The order of the low levels of LiH₄⁵⁺ (trigonal bipyramid, R = 1.5 bohr)

Two electrons move in the continuum around fixed nuclei: H(1) and H(2) are the poles of a trigonal bipyramid with every edge R, and Li, H(3) and H(4) go round its equator, where R = 1.5. In atomic units Ĥ = h₁ + h₂ + 1/r₁₂, with h = −∇²/2 − 1/r_H(1) − 1/r_H(2) − 3/r_Li − 1/r_H(3) − 1/r_H(4). Energies omit the nuclear repulsion, 5·1/1.5 + 4·3/1.5 + 1/2.449 ≈ 11.742. The point group is C2v, with H(1) at (0, 1.22, −0.25), Li at (0, 0, 0.62) and H(3) at (0.75, 0, −0.68) and the others placed by symmetry. Levels are numbered 1¹A₁, 2¹A₁, … in each sector. How much of their order can be proved?

Bounds are rounded outwards (lower ones down, upper ones up). Gaps come from the printed numbers.

The states of h below −1.14 are counted by the eigenvalues above 1 of its Birman–Schwinger kernel. Expanding that in 1925 Sturmians, with a bound on the rest, shows that eigenvalue number 30 is at most 0.957, so there are only 29: 12×a₁ + 7×b₂ + 7×b₁ + 3×a₂. Gaussian orbitals |i⟩ approximate those, and 3×a₁ + b₂ + b₁ more allow for correlation. Bounds on their residuals prove h ≥ Σ eᵢ|i⟩⟨i| − 1.14(1 − P), where P projects on all 34. These are the main ones used below, with their radius about the centre of charge, their mean inverse distance from each kind of centre (which shows where they sit) and their e:

orbital | √⟨r²⟩ | ⟨1/r_H(1)⟩ | ⟨1/r_Li⟩ | ⟨1/r_H(3)⟩ | e
1a₁ | 0.801 | 0.69 | 2.94 | 0.70 | −7.219
2a₁ | 1.16 | 0.80 | 1.01 | 1.07 | −4.540
1b₂ | 1.35 | 0.97 | 0.83 | 0.68 | −3.955
1b₁ | 1.33 | 0.63 | 0.83 | 0.94 | −3.740
3a₁ | 1.8 | 0.70 | 0.83 | 0.57 | −3.047
4a₁ | 1.8 | 0.67 | 0.71 | 0.68 | −2.718
2b₁ | 1.7 | 0.53 | 0.74 | 0.75 | −2.559
2b₂ | 1.8 | 0.65 | 0.73 | 0.57 | −2.535
5a₁ | 1.9 | 0.59 | 0.68 | 0.65 | −2.467
1a₂ | 2.0 | 0.58 | 0.57 | 0.57 | −2.330

Without repulsion a configuration has its bare energy, the sum of its e. A state with an electron outside P is only known to lie above −7.219 − 1.14 = −8.359, a ceiling on every bound from these orbitals. Bazley's projection restores part of the repulsion: by Cauchy–Schwarz, 1/r₁₂ is at least the operator that is (Q r₁₂ Q)⁻¹ on a set Q of configurations and 0 elsewhere, so that replacement lowers every level. Here Q holds all 1156 products, and the true Ĥ in the same space gives upper bounds (43 s). Each gap is relative to the level's distance below the one-electron ion at −7.216.

level | leading configuration (uncertified) | its bare energy | lower | upper | gap
1¹A₁ | (1a₁)² 95% | −7.219 − 7.219 = −14.438 | −12.909 | −12.756 | 2.8%
1³A₁ | 1a₁ 2a₁ 99% | −7.219 − 4.540 = −11.759 | −11.043 | −11.023 | 0.53%
2¹A₁ | 1a₁ 2a₁ 93% | −7.219 − 4.540 = −11.759 | −10.867 | −10.785 | 2.3%
1³B₂ | 1a₁ 1b₂ 98% | −7.219 − 3.955 = −11.174 | −10.466 | −10.439 | 0.84%
1¹B₂ | 1a₁ 1b₂ 96% | −7.219 − 3.955 = −11.174 | −10.398 | −10.347 | 1.6%
1³B₁ | 1a₁ 1b₁ 98% | −7.219 − 3.740 = −10.959 | −10.256 | −10.226 | 1.0%
1¹B₁ | 1a₁ 1b₁ 95% | −7.219 − 3.740 = −10.959 | −10.197 | −10.141 | 1.9%
2³A₁ | 1a₁ 3a₁ 96% | −7.219 − 3.047 = −10.266 | −9.632 | −9.609 | 0.96%
3¹A₁ | 1a₁ 3a₁ 88% | −7.219 − 3.047 = −10.266 | −9.580 | −9.537 | 1.9%
3³A₁ | 1a₁ 4a₁ 94% | −7.219 − 2.718 = −9.937 | −9.330 | −9.303 | 1.3%
4¹A₁ | 1a₁ 4a₁ 86% | −7.219 − 2.718 = −9.937 | −9.291 | −9.246 | 2.2%
2³B₁ | 1a₁ 2b₁ 95% | −7.219 − 2.559 = −9.778 | −9.156 | −9.126 | 1.6%
4³A₁ | 1a₁ 5a₁ 95% | −7.219 − 2.467 = −9.686 | −9.150 | −9.127 | 1.2%
2³B₂ | 1a₁ 2b₂ 95% | −7.219 − 2.535 = −9.754 | −9.149 | −9.122 | 1.4%
2¹B₁ | 1a₁ 2b₁ 91% | −7.219 − 2.559 = −9.778 | −9.121 | −9.073 | 2.6%
2¹B₂ | 1a₁ 2b₂ 91% | −7.219 − 2.535 = −9.754 | −9.115 | −9.072 | 2.3%
5¹A₁ | 1a₁ 5a₁ 91% | −7.219 − 2.467 = −9.686 | −9.110 | −9.066 | 2.4%
1³A₂ | 1a₁ 1a₂ 97% | −7.219 − 2.330 = −9.549 | −9.035 | −9.001 | 1.9%
1¹A₂ | 1a₁ 1a₂ 97% | −7.219 − 2.330 = −9.549 | −9.032 | −8.996 | 2.0%

The same calculation puts every other level at −8.923 or above, so exactly 10·1 + 9·3 = 37 states lie lower, counting each level's spin and spatial degeneracy. The proved order is 1¹A₁ < 1³A₁ < 2¹A₁ < 1³B₂ < 1¹B₂ < 1³B₁ < 1¹B₁ < 2³A₁ < 3¹A₁ < 3³A₁ < 4¹A₁ < {2³B₁, 4³A₁, 2³B₂} < {2¹B₁, 2¹B₂, 5¹A₁} < {1³A₂, 1¹A₂}, with overlapping enclosures in braces. Repulsion puts 4³A₁ below 2¹B₁, although 1a₁ 5a₁ starts 0.092 above 1a₁ 2b₁.

Separate Temple–Lehmann bounds with correlated Gaussians narrow 1¹A₁ to [−12.768862, −12.768718], 1³A₁ to [−11.025285, −11.024680] and 1³B₂ to [−10.442953, −10.442456].

Where one configuration makes up at least half of both a triplet and a singlet of the same symmetry, the best of these enclosures test Hund's rule. The means are those of the pure configuration in each spin:

configuration | levels | ⟨r₁₂⟩ | ⟨1/r₁₂⟩ | singlet − triplet | lower level
1a₁ 2a₁ | 1³A₁, 2¹A₁ | 1.51, 1.37 | 0.753, 1.00 | [0.157680, 0.240285] | triplet
1a₁ 1b₂ | 1³B₂, 1¹B₂ | 1.52, 1.41 | 0.758, 0.891 | [0.044456, 0.095953] | triplet
1a₁ 1b₁ | 1³B₁, 1¹B₁ | 1.53, 1.42 | 0.759, 0.888 | [0.029, 0.115] | triplet
1a₁ 3a₁ | 2³A₁, 3¹A₁ | 1.70, 1.65 | 0.684, 0.806 | [0.029, 0.095] | triplet
1a₁ 4a₁ | 3³A₁, 4¹A₁ | 1.82, 1.78 | 0.656, 0.731 | [0.012, 0.084] | triplet
1a₁ 2b₁ | 2³B₁, 2¹B₁ | 1.78, 1.74 | 0.675, 0.753 | [0.005, 0.083] | triplet
1a₁ 5a₁ | 4³A₁, 5¹A₁ | 2.06, 2.04 | 0.584, 0.658 | [0.017, 0.084] | triplet
1a₁ 2b₂ | 2³B₂, 2¹B₂ | 1.83, 1.79 | 0.661, 0.739 | [0.007, 0.077] | triplet
1a₁ 1a₂ | 1³A₂, 1¹A₂ | 2.02, 2.02 | 0.565, 0.577 | [−0.031, 0.039] | undecided